Lowest level of a quantum-well structure with 100 meV barriers

In this cross-section the outer rectangles reach to infinity. The inner columns are 4 and 4 nm wide, and the inner rows, from the top, 8 and 8 nm high.

  1    2   [3]   4
 [5]  [6]  [7]   8
  9  [10] [11] [12]
 13   14  [15]  16

Brackets mark the well material, with V = 0 and effective mass m = 0.35. Elsewhere V = 100 meV and m = 0.4. Bound the lowest level E of −∇·c∇ + V in the plane, where c = (38.1/m) meV·nm², and its binding energy below the continuum of the quantum wells. Then bound the probabilities of some well-occupied rectangles.

Bounds, including those on the binding energy and probabilities, are rounded outwards (lower ones down, upper ones up). Gaps, binding energies and the probabilities' ranges come from the printed bounds.

In meV and nm, c = 108.9 in the well and 95.25 outside. Motion along any one column or row costs at least that line's one-dimensional lowest level ε.

line | well widths | ε ≥
column 1, 5, 9, 13 | 8 nm | 10.2
column 2, 6, 10, 14 | 16 nm | 3.2
column 3, 7, 11, 15 | unbounded | 0
column 4, 8, 12, 16 | 8 nm | 10.2
row 1, 2, 3, 4 | 4 nm | 26.9
row 5, 6, 7, 8 | unbounded | 0
row 9, 10, 11, 12 | unbounded | 0
row 13, 14, 15, 16 | 4 nm | 26.9

The outermost lines put the continuum's edge between 10.2071 and 10.2072. With ε as the potential along the other axis, and the smaller c throughout, the adiabatic bound is E ≥ 5.5 by columns and 2.3 by rows. Hard walls around an 8 nm strip give E ≤ 108.9×π²/64 ≤ 16.8, too high to show binding.

Hersch's method gives each shared border its own number p, and adds p∫ψ² over that border to the energy on one side and −p∫ψ² on the other, which changes nothing in total. Each rectangle then separates into intervals with these Robin coefficients at their ends (c∂ψ/∂n + pψ = 0), and E is at least the lowest rectangle's level. The table gives each interval's two coefficients and its ground state, with rounded constants and coordinates measured within the rectangle, and adds up the exact levels, each rounded down.

rectangle | x ends: ground state | y ends: ground state | level ≥
1 | (open, −4): exp(0.0420x) | (−92, open): exp(−0.966y) | 100 − 0.2 − 88.9 = 10.9
2 | (4, −34): cosh(0.384x + 0.11) | (−86, open): exp(−0.903y) | 100 − 14.1 − 77.7 = 8.2
3 | (34, 92): sin(0.431(4−x) + 0.47) | (−36, open): exp(−0.331y) | 20.2 − 12.0 = 8.2
4 | (−92, open): exp(−0.966x) | (0, open): 1 | 100 − 88.9 = 11.1
5 | (open, −12): exp(0.110x) | (62, 92): sin(0.292(8−y) + 0.33) | −1.4 + 9.2 = 7.8
6 | (12, 4): cos(0.184x − 0.54) | (6, 86): sin(0.199(8−y) + 0.25) | 3.6 + 4.3 = 7.9
7 | (−4, 68): sin(0.259(4−x) + 0.39) | (−8, 36): sin(0.0679(8−y) + 0.20) | 7.3 + 0.5 = 7.8
8 | (−68, open): exp(−0.714x) | (−64, 0): cosh(0.672(8−y)) | 100 − 48.6 − 43.1 = 8.3
9 | (open, −70): exp(0.735x) | (12, −62): cosh(0.651y + 0.20) | 100 − 51.5 − 40.4 = 8.1
10 | (70, −6): sin(0.246x + 0.37) | (66, −6): sin(0.118y + 0.19) | 6.5 + 1.5 = 8.0
11 | (6, 12): cos(0.196x − 0.27) | (34, 8): sin(0.180y + 0.52) | 4.1 + 3.5 = 7.6
12 | (−12, open): exp(−0.110x) | (84, 64): sin(0.290y + 0.36) | −1.4 + 9.1 = 7.7
13 | (open, −92): exp(0.966x) | (open, −12): exp(0.126y) | 100 − 88.9 − 1.6 = 9.5
14 | (92, −66): sinh(0.692x + 0.90) | (open, −66): exp(0.693y) | 100 − 45.7 − 45.8 = 8.5
15 | (66, 40): cos(0.421x − 0.96) | (open, −34): exp(0.312y) | 19.2 − 10.7 = 8.5
16 | (−40, open): exp(−0.420x) | (open, −84): exp(0.882y) | 100 − 16.8 − 74.1 = 9.1

Hence E ≥ 7.6, set by rectangle 11. Subdividing tightens this. Each row below uses the optimal p on its grid for the lower bound, and Rayleigh–Ritz with piecewise biquadratic functions for the upper one. Those end in exponential tails.

parts per inner side | per open side | numbers p | lower | upper | gap/binding | time
1 | 1 | 24 | 7.919 | 9.942 | 123% | 7 ms
2 | 2 | 112 | 8.334 | 8.665 | 20% | 30 ms
4 | 4 | 480 | 8.488 | 8.574 | 5.2% | 70 ms
8 | 8 | 1984 | 8.542 | 8.565 | 1.4% | 0.3 s
16 | 17 | 8580 | 8.5581 | 8.5637 | 0.34% | 3.7 s

It binds by 1.6434 to 1.6491 meV (the table divides by the first), where the adiabatic bound allows 4.8 and the certificate 2.7.

Add a potential ±v where the ground state has probability P. As a trial state it gives E(±v) ≤ E ± vP, so with E ≤ 8.5637, Hersch's lower bounds on E(+v) and E(−v) confine P.

place | v | E(+v) ≥ | E(−v) ≥ | proved range of P | best trial state
11 | 1 | 8.7544 | 8.3077 | 19.0% to 25.6% | 22.3%
12 | 0.5 | 8.6270 | 8.4420 | 12.6% to 24.4% | 18.4%
6 | 1 | 8.7123 | 8.3518 | 14.8% to 21.2% | 18.0%
5 | 0.5 | 8.6043 | 8.4675 | 8.1% to 19.3% | 13.5%
the barrier | 5 | 8.6324 | 8.4475 | 1.3% to 2.4% | 1.9%